8 repelling beads joined by 11 springs

Classical beads a to h move in a plane. Each of the springs ab, ad, ah, bc, bd, bf, de, ef, eh, fg, fh has the energy r²/2, and each of the 28 pairs of beads adds 1/r², r being their distance. Springs can cross. Enclose the lowest energy E₀.

Bounds are rounded outwards (lower ones down, upper ones up), the best c down, and energies in other dimensions up. Unless stated otherwise, gaps come from the printed bounds, and shares of the gap are rounded so that they add up.

For any w > 0, 1/r² ≥ m(w) − wr²/2 with m = √(2w), and equality at w = 2/r⁴. Giving each pair a weight w leaves Σ m(w) plus a quadratic form in the positions, with the matrix Ω = L − L(w), where L is the springs' graph Laplacian and L(w) that of the weights. So Ω ⪰ 0 proves E₀ ≥ Σ m(w).

Equal weights. The degrees are 3, 4, 1, 3, 3, 4, 1, 3, and det(λ − L) = λ(λ − 1)(λ − 3)(λ − 4)(λ − 5)(λ³ − 9λ² + 20λ − 10). Its lowest nonzero root, 0.707598, must cover the eigenvalue 8w of L(w), so w = 0.08844 (rounded down) and E₀ ≥ 11.77.

Paths. There are 11, 12, 5 pairs at graph distances D = 1, 2, 3. Try w = c/D⁴. By Cauchy–Schwarz a pair's r² is at most D times the sum of r² along a shortest path, so it loads each spring there by c/D³, shared equally among such paths. The loads, divided by c, are
bf: 1 + 4/8 + 3/27 = 1.6111
bc fg: 1 + 3/8 + 3/27 = 1.4861
ab ah bd de ef fh: 1 + 2/8 + 1/27 = 1.287
ad eh: 1 + 1/8 = 1.125
Loads up to 1 keep Ω ⪰ 0, so c ≈ 0.6207. The unrounded c gives m ≈ 1.1142, 0.2785, 0.1238 and E₀ ≥ 16.21. Testing Ω directly allows c = 0.7353, for 17.65.

Free weights. E is convex in the Gram matrix of the beads, so its minimum in 7 dimensions is easy to find, and its unrounded distances give the best w, here rounded down.
pairs | D | r | w | m | r in 2D
ab bd ef fh | 1 | 1.298 | 0.704 | 1.1866 | 1.07–1.82
ad eh | 1 | 1.239 | 0.847 | 1.3015 | 1.06–1.10
ah de | 1 | 1.324 | 0.65 | 1.1402 | 1.41–1.43
bc fg | 1 | 1.344 | 0.612 | 1.1063 | 1.33–1.35
bf | 1 | 1.475 | 0.422 | 0.9187 | 1.60
ac cd eg gh | 2 | 2.408 | 0.0594 | 0.3447 | 2.15–3.09
ae dh | 2 | 1.814 | 0.184 | 0.6066 | 1.16–2.24
af be bh df | 2 | 1.907 | 0.151 | 0.5495 | 1.19–2.35
bg cf | 2 | 2.605 | 0.0434 | 0.2946 | 2.63–2.76
ag ce ch dg | 3 | 3.205 | 0.0189 | 0.1944 | 2.52–3.65
cg | 3 | 3.375 | 0.0154 | 0.1755 | 3.42
Ω has the diagonal 0.386, 1.213, 0.173, 0.386, 0.386, 1.213, 0.173, 0.386, and exact elimination finds only the positive pivots 0.386, 0.985, 0.04, 0.07, 0.009, 0.03, 0.001. So E₀ ≥ 19.09. Weights of 14 digits (<0.01 s) give 19.10, and with the best of 150 descents in 2D,
19.10 ≤ E₀ ≤ 20.49.

Relative to the upper bound, the gap is 43% with equal weights, 21% with paths, 14% with the best c and 6.8% with free weights. The relaxed optimum spans 3 dimensions (numerically), with Σx² = 8.54, 6.11, 1.54 along its principal axes. The trial has Σx² = 9.92, 7.70. Of the gap, from unrounded values, 1.6% is the quadratic form Ω, and the tangents lose 98.4%, led by the rows of ab (32.1%), af (26.9%) and ae (22.8%). The best energies found in 1D (28.16) and in 3D (19.11) obey the same bound.